An electron and a repulsive charge in a hard sphere with an electric field

In atomic units and without spin, H = ½p² + 1/r + z in the continuum ball r < 2, with ψ = 0 at its wall. Enclose E, the lowest level with L_z = 2. Levels are counted within that sector.

Bounds are rounded outwards (lower ones and floors down, upper ones up). Gaps come from the printed numbers.

Split off U = z, which is at least −2 in the ball. The rest separates, and local energies bound its first levels:
level | orbital | at least | with U = −2
1 | 3d | 4.961 | 2.961
2 | 4f | 6.858 | 4.858
3 | 5g | 9.087 | 7.087

Try f = r²(2 − r)Y(2, 2), where Y(ℓ, m) are normalized spherical harmonics with Condon–Shortley signs.
  zY(2, 2) = r[(√7/7)Y(3, 2)], and ⟨r⟩ = 7/5.
With ⟨½p²⟩ = 9/2 and ⟨1/r⟩ = 3/4, E ≤ 4.5 + 0.75 ≤ 5.250, and the variance is 7.978. Temple's bound E ≥ ⟨H⟩ − variance/(ρ − ⟨H⟩) needs a floor ρ under level 2 but above ⟨H⟩, and 4.858 is too low.

To raise it, replace U by sU − 2(1 − s), so that every level rises with s. A floor ρ for one level then stays valid at larger s. There, each negative root of (H − ρ)v = μ(H − ρ)²v in a basis gives a floor ρ + 1/μ for one of the levels below (Lehmann). With 105 polynomials, and each s chosen beforehand from their Ritz values:
s | floor used | new floors, from level 1 | seconds, given the matrices
1 | 7.087 for level 3 | 4.829, 6.817 | 0.005
With ρ = 6.817 as the floor for level 2, the single function f gives about 5.2500 − 7.978/1.567, so E ≥ 0.1. Four orthogonal functions, each normalized, do better:
function | row of H | row of H² | coefficient
r²(2 − r)Y(2, 2) | 5.2500, 1.4475, 0.5394, 0 | 35.541, 49.501, 7.231, 2.561 | 30
r²(2 − r)(r − 7/5)Y(2, 2) | 1.4475, 12.9643, 0.1952, 0.4688 | 49.501, 269.889, 6.185, 16.227 | −6
r³(2 − r)Y(3, 2) | 0.5394, 0.1952, 7.5625, 2.7322 | 7.231, 6.185, 80.814, 129.850 | −4
r³(2 − r)(r − 3/2)Y(3, 2) | 0, 0.4688, 2.7322, 17.6042 | 2.561, 16.227, 129.850, 561.485 | 1
That mixture has ⟨H⟩ ≈ 4661.6494/953 ≈ 4.8916, ⟨H²⟩ ≈ 23218.629/953 ≈ 24.364 and variance 0.436, so 4.66 ≤ E ≤ 4.90.

Lehmann's lower bound is Temple's for the best mixture. Here it and Ritz's upper bound use polynomials in r, x, y and z that vanish at the wall, and Δ ≈ 1.99 is the distance to level 2.
degree | functions | Lehmann from 4.858 | Lehmann from 6.817 | Ritz | gap/Δ | seconds, given the matrices
3 | 1 | no bound | 0.1 | 5.3 | 2.6 | 0.004
4 | 3 | no bound | 4.67 | 4.90 | 0.12 | 0.006
5 | 6 | 0.2 | 4.793 | 4.834 | 0.021 | 0.006
6 | 10 | 4.31 | 4.8274 | 4.8299 | 0.0013 | 0.004
7 | 15 | 4.806 | 4.82932 | 4.82951 | 9.5e-5 | 0.006
9 | 28 | 4.829435 | 4.82949205 | 4.82949283 | 3.9e-7 | 0.006

The best function has ⟨z⟩ ≈ −0.260 (f has 0), and its largest weights are 0.9347 on Y(2, 2), 0.0638 on Y(3, 2), 0.0014 on Y(4, 2) and 1.4e-5 on Y(5, 2) (uncertified).

Scaling the applied field:
factor | steps in s | level 2's floor before | after | lower | upper
0.1 | 1 | 6.658 | 6.857 | 4.96042 | 4.96043
0.3 | 1 | 6.258 | 6.854 | 4.94965 | 4.94966
0.7 | 1 | 5.458 | 6.838 | 4.89631 | 4.89632
1 | 1 | 4.858 | 6.817 | 4.82949 | 4.82950
1.3 | 2 | 4.258 | 6.787 | 4.74102 | 4.74103